The saturation field of the Kondo lattice model on the chain

Spin-½ electrons move on an infinite one-dimensional lattice. Each site i also has a localized spin ½, labelled i′. The bonds are j–(j+1). Each site has two bonds.

  H = −Σ_bonds t T_ij + Σ_sites J_K S_i·S_i′,

with T_ij = Σ_σ (c†_iσ c_jσ + h.c.) and S_i the spin at i. Here t = 1 and J_K = 0.5. There is n = 1 electron per site. A field adds −ω times the total Sᶻ. What is the least ω = ω_c at which the state with all spins up is a ground state?

Bounds are rounded outwards (lower ones down, upper ones up), and Lanczos's values of Δ up. Percentages come from the printed bounds.

A lower bound on ω_c. The polarized state cannot hop, and is an eigenstate of H with energy 0.125 per site. If one flipped spin changes H by Δ, a dilute gas of them wins for ω < −Δ. Apply S⁻_i, summed over the cells R with phase exp(ikR) at k = π. Lanczos's recursion from this state has the diagonal elements −0.25, −0.25, −0.25, −0.25, −0.25 and squared couplings 8.0625, 512/129, 520/129, 258/65. Two vectors give Δ = −0.25 − √(0 + 8.0625) ≤ −3.0894, and further ones −3.7186, −3.9497 and −4.0572.
A larger basis has every configuration, up to translation, that H reaches in a few steps from a flip within one site. With 26 of them, the lowest Δ is about −0.500 at k = 0, −1.283 at π/6, −2.238 at π/3, −3.060 at π/2, −3.690 at 2π/3, −4.087 at 5π/6 and −4.222 at π. At k = π the proved bounds are:
steps | configurations | ω_c is at least
1 | 4 | 3.0894
2 | 6 | 3.7201
3 | 8 | 3.9497
4 | 10 | 4.0575
6 | 14 | 4.1520
9 | 20 | 4.2023
12 | 26 | 4.2220
The flip can also fall apart. A hole at k = π changes H by at most −2.1250, and a distant down electron at k = 0 by at most −2.1250, so ω_c ≥ 4.25, which is better.

An upper bound. Spread the terms of one cell of H − ωSᶻ over equivalent places in a cluster operator h. The whole is then a positive sum of symmetric copies of h, so if all spins up is lowest in each, it is an exact ground state. The table has the least ω for which this was proved, with each type of term's total shared equally and with the shares optimized.
row | sites | bonds | equal weights | optimized | excess over 4.25 | seconds
(a) | 0 1 | 1 | 4.258 | 4.258 | 0.19% | <0.1
(b) | 0 1 2 | 2 | 4.499 | 4.256 | 0.14% | 0.1
(c) | 0 1 2 3 | 3 | 4.570 | 4.254 | 0.094% | 0.6

Row (a), with sites numbered from 1 as listed, has bonds 12. At ω = 4.26, take
  h = −T_12 + 0.5(S_1·S_1′ + S_2·S_2′)/2 − 4.26(Sᶻ_1 + Sᶻ_2)/2 − 4.26(Sᶻ_1′ + Sᶻ_2′)/2.
All spins up has −4.135. With Sᶻ lower by ½, 1, 3/2, … the lowest levels exceed that by about 0.003, 0.001, 1.94, 2.12, 4.07, 4.26, 6.39, 8.52. So ω_c ≤ 4.26. The table's 4.258 has a separate certificate, not shown, with less rounded coefficients.

Result: 4.25 ≤ ω_c ≤ 4.254. So no larger complex can lie more than 0.004 per flip below the best of the trial states. The upper bound comes from row (c), by a separate certificate that is not shown.